Li²⁺ in a spherical cavity with a screening cloud: hypervirial bounds

In atomic units, H = −½∇² − 3/r + 0.6 − 0.008r² acts in the 3D continuum region r < 5, with ψ = 0 at r = 5. The terms after the first two are the potential of a uniform cloud of charge −2 that fills the ball. Use moments of the density to locate E, the lowest level with ℓ = 2, and its force on the wall at r = R = 5, meaning −∂E/∂R at fixed potential. Levels are counted within that sector.

Bounds, including intermediate ones, are rounded outwards (lower ones down, upper ones up). Gaps come from the printed numbers.

With r = 5x and e = 50E, u = r × (radial function) obeys −u″ + Qu = eu, where Q = 6/x² − 30/x + 30 − 10x². Let ∫u² dx = 1 and w = u′(1)². For g(0) = 0, the commutator with g∂ + ∂g gives ⟨Dg⟩ = g(1)w, where Dg = ½g‴ + 2(e − Q)g′ − Q′g. So
  g = x: w = 2e + 30⟨1/x⟩ − 60 + 40⟨x²⟩
  g = x²: w = 4e⟨x⟩ − 12⟨1/x⟩ + 90 − 120⟨x⟩ + 60⟨x³⟩
  g = x³: w = 6e⟨x²⟩ − 21 + 150⟨x⟩ − 180⟨x²⟩ + 80⟨x⁴⟩
  g = x⁴: w = 8e⟨x³⟩ − 24⟨x⟩ + 210⟨x²⟩ − 240⟨x³⟩ + 100⟨x⁵⟩
  g = x⁵: w = 10e⟨x⁴⟩ − 18⟨x²⟩ + 270⟨x³⟩ − 300⟨x⁴⟩ + 120⟨x⁶⟩
  g = x⁶: w = 12e⟨x⁵⟩ + 330⟨x⁴⟩ − 360⟨x⁵⟩ + 140⟨x⁷⟩
  g = x⁷: w = 14e⟨x⁶⟩ + 33⟨x⁴⟩ + 390⟨x⁵⟩ − 420⟨x⁶⟩ + 160⟨x⁸⟩
  g = x⁸: w = 16e⟨x⁷⟩ + 84⟨x⁵⟩ + 450⟨x⁶⟩ − 480⟨x⁷⟩ + 180⟨x⁹⟩
If Dg > 0 inside and g(1) ≤ 0, the two sides have opposite signs, so no level has that e. Dg is linear in e, so checking two energies excludes all between. The windows below are placed knowing the levels, from local-energy bounds.

The terms 0.6 − 0.008r² are at least 0.4. Removing the wall at r = 5 lowers every level, to the Coulomb level n = 2 + 1 = 3, so E ≥ −3²/(2·3²) + 0.4 = −0.1000. The search therefore starts at e = −5.

g = 8x + 20x² − 233x³ + 471x⁴ − 377x⁵ + 111x⁶ has g(1) = 0 and
  x·Dg = e(16x + 80x² − 1398x³ + 3768x⁴ − 3770x⁵ + 1332x⁶) + 6213x − 48654x² + 147956x³ − 213630x⁴ + 131090x⁵ + 7140x⁶ − 45240x⁷ + 15540x⁸.
At e = −5 that is 6133x − 49054x² + 154946x³ − 232470x⁴ + 149940x⁵ + 480x⁶ − 45240x⁷ + 15540x⁸, which stays above 1.5x on 0 < x < 1, coming closest near x = 0.78.
At e = 0 that is 6213x − 48654x² + 147956x³ − 213630x⁴ + 131090x⁵ + 7140x⁶ − 45240x⁷ + 15540x⁸, which stays above 0.95x on 0 < x < 1, coming closest near x = 0.47.
This excludes −5 ≤ e ≤ 0.

g = 7x − 61x² + 632x³ − 2165x⁴ + 3217x⁵ − 2223x⁶ + 593x⁷ has g(1) = 0 and
  x·Dg = e(14x − 244x² + 3792x³ − 17320x⁴ + 32170x⁵ − 26676x⁶ + 8302x⁷) + 942 − 19182x + 154080x² − 626036x³ + 1384530x⁴ − 1628561x⁵ + 815050x⁶ + 136980x⁷ − 311220x⁸ + 94880x⁹.
At e = 0 that is 942 − 19182x + 154080x² − 626036x³ + 1384530x⁴ − 1628561x⁵ + 815050x⁶ + 136980x⁷ − 311220x⁸ + 94880x⁹, which stays above 3.3 on 0 < x < 1, coming closest near x = 0.17.
At e = 3 that is 942 − 19140x + 153348x² − 614660x³ + 1332570x⁴ − 1532051x⁵ + 735022x⁶ + 161886x⁷ − 311220x⁸ + 94880x⁹, which stays above 0.32 on 0 < x < 1, coming closest near x = 0.75.
This excludes 0 ≤ e ≤ 3.

g = 2x + 4x² − 165x³ + 355x⁴ + 810x⁵ − 3595x⁶ + 4728x⁷ − 2741x⁸ + 602x⁹ has g(1) = 0 and
  x·Dg = e(4x + 16x² − 990x³ + 2840x⁴ + 8100x⁵ − 43140x⁶ + 66192x⁷ − 43856x⁸ + 10836x⁹) + 12 + 3705x − 33750x² + 89750x³ + 133740x⁴ − 1286526x⁵ + 2943376x⁶ − 3028098x⁷ + 1119400x⁸ + 431400x⁹ − 493380x¹⁰ + 120400x¹¹.
At e = 15 that is 12 + 3765x − 33510x² + 74900x³ + 176340x⁴ − 1165026x⁵ + 2296276x⁶ − 2035218x⁷ + 461560x⁸ + 593940x⁹ − 493380x¹⁰ + 120400x¹¹, which stays above 0.35 on 0 < x < 1, coming closest near x = 0.61.
At e = 23 that is 12 + 3797x − 33382x² + 66980x³ + 199060x⁴ − 1100226x⁵ + 1951156x⁶ − 1505682x⁷ + 110712x⁸ + 680628x⁹ − 493380x¹⁰ + 120400x¹¹, which stays above 3.1 on 0 < x < 1, coming closest near x = 0.77.
This excludes 15 ≤ e ≤ 23.

Local-energy bounds show that the lowest level is the only one between e = 3 and 15, with the next Δ ≈ 38.8 higher. For each degree of g, linear programs extend chains of excluded windows inwards from those two values until the steps become small, each aimed part of the way to the known level and checked exactly. On what is left, any g with g(1) = 1 puts w between the extremes of Dg.
degree | new windows | e ≥ | e ≤ | gap/Δ | w ≥ | w ≤ | seconds
4 | 0 | 3 | 15 | 0.31 | 18 | 47 | 0.07
6 | 0 | 3 | 15 | 0.31 | 19 | 47 | 0.09
8 | 10 | 4.9 | 7.6 | 0.070 | 23.2 | 28.8 | 0.3
10 | 8 | 5.47 | 6.27 | 0.021 | 24.3 | 26.1 | 0.4
12 | 13 | 5.767 | 5.825 | 0.0015 | 25.00 | 25.13 | 0.6
14 | 11 | 5.793 | 5.814 | 5.4e-4 | 25.060 | 25.103 | 0.7
16 | 14 | 5.80507 | 5.80573 | 1.7e-5 | 25.0841 | 25.0856 | 1
The best of these give 0.116101 ≤ E ≤ 0.116115, and the force w/(2R³) = w/250 lies between 0.1003364 and 0.1003424.

The eigenfunction has e ≈ 5.81, ⟨1/x⟩ ≈ 2.011, ⟨x⟩ ≈ 0.5507 and ⟨x²⟩ ≈ 0.3284 (uncertified), so the first relation reads w ≈ 11.62 + 60.33 − 60.00 + 13.14 ≈ 25.1.